Lattice gas on a chain with the infinite-range repulsion 256(3/4)ʳ, altered at short range

Each site of an infinite chain holds at most one classical particle, and every pair at distance r costs V(r) = 256(3/4)ʳ, except that V(4) = 108. Bound the least energy per site, E₀, over all configurations of density θ = 3/7, 4/7, 5/7 or 3/4.

Bounds, including those on the terms of a sum, are rounded outwards (lower ones down, upper ones up). Gaps come from the printed bounds.

Number the particles along the chain. The distance from one to its k-th successor is an integer with mean k/θ. If a potential U is convex, Jensen's inequality says that it costs least when that distance takes only the two nearest integers. Summing over k gives Hubbard's lower bound.

Here V = 192, 144, 108, 108, 243/4, 729/16, … is not convex, as its second difference is −189/4 at r = 4. The greatest convex U below V differs from it in U(4) = 675/8.

Another bound treats distances below R exactly, by a linear program over the frequencies of R-site windows. The positive tail can be dropped, or kept as a convex potential by extending it linearly inwards. For R = 5 the extension is 243/2, 1701/16, 729/8 and 1215/16 at r = 1, 2, 3 and 4, which leaves 141/2, 603/16, 135/8 and 513/16 for the windows. Hubbard's bound on the convex part is then added to theirs.

At θ = 3/7, k = 1 to 3 cost at least (2U(2) + U(3))/3 = 132, (U(4) + 2U(5))/3 = 68.625 and U(7) ≥ 34.171 per particle. Each further 3 in k adds 7 to the distances, and all those terms add at least 35.996. The sum, times θ, gives E₀ ≥ 116.05. The most even pattern, 1010100 repeated, has E ≤ 119.43. Domains that repeat 10100 on 5/14 and 110100101001010010 on 9/14 of the chain do better, with E ≤ 117.57. So Hubbard's bound leaves a gap of 1.3% of that energy. The table gives the lower bounds from windows, with their gaps.

R | tail dropped | tail kept
5 | 64.71 (45%) | 116.48 (0.93%)
6 | 84.07 (28%) | 116.61 (0.82%)
8 | 96.87 (18%) | 117.02 (0.47%)
10 | 105.25 (10%) | 117.25 (0.27%)

So 117.25 ≤ E₀ ≤ 117.57.

At θ = 4/7, k = 1 to 4 cost at least (U(1) + 3U(2))/4 = 156, (U(3) + U(4))/2 = 96.1875, (3U(5) + U(6))/4 ≥ 56.9531 and U(7) ≥ 34.1718 per particle. Each further 4 in k adds 7 to the distances, and all those terms add at least 52.6261. The sum, times θ, gives E₀ ≥ 226.25. The most even pattern, 1101010 repeated, has E ≤ 233.01. Domains that repeat 110101101011010010 on 9/14 and 11010 on 5/14 of the chain do better, with E ≤ 231.14. So Hubbard's bound leaves a gap of 2.1%.

R | tail dropped | tail kept
5 | 143.57 (38%) | 230.05 (0.47%)
6 | 171.60 (26%) | 230.18 (0.42%)
8 | 195.80 (15%) | 230.59 (0.24%)
10 | 210.59 (8.9%) | 230.82 (0.14%)

So 230.82 ≤ E₀ ≤ 231.14.

At θ = 5/7, k = 1 to 5 cost at least (3U(1) + 2U(2))/5 = 172.8, (U(2) + 4U(3))/5 = 115.2, (4U(4) + U(5))/5 = 79.65, (2U(5) + 3U(6))/5 ≥ 51.637 and U(7) ≥ 34.171 per particle. Each further 5 in k adds 7 to the distances, and all those terms add at least 69.437. The sum, times θ, gives E₀ ≥ 373.49. The most even pattern, 1110110 repeated, has E ≤ 387.00. Repeating 11110110110110 does better, with E ≤ 384.14. So Hubbard's bound leaves a gap of 2.8%.

R | tail dropped | tail kept
5 | 257.14 (33%) | 383.62 (0.14%)
6 | 288.32 (25%) | 383.62 (0.14%)
8 | 330.63 (14%) | 384.02 (0.031%)
10 | 354.42 (7.7%) | 384.11 (0.0078%)

So 384.11 ≤ E₀ ≤ 384.14.

At θ = 3/4, k = 1 to 3 cost at least (2U(1) + U(2))/3 = 176, (U(2) + 2U(3))/3 = 120 and U(4) = 84.375 per particle. Each further 3 in k adds 4 to the distances, and all those terms add at least 174.497. The sum, times θ, gives E₀ ≥ 416.15. The most even pattern, 1110 repeated, has E ≤ 433.88. Repeating 11110110 does better, with E ≤ 428.07. So Hubbard's bound leaves a gap of 2.8%.

R | tail dropped | tail kept
5 | 288.00 (33%) | 427.96 (0.026%)
6 | 324.37 (24%) | 427.96 (0.026%)
8 | 367.33 (14%) | 427.96 (0.026%)
10 | 395.81 (7.5%) | 427.96 (0.026%)

So 427.96 ≤ E₀ ≤ 428.07.

The linear programs took 0.8 s.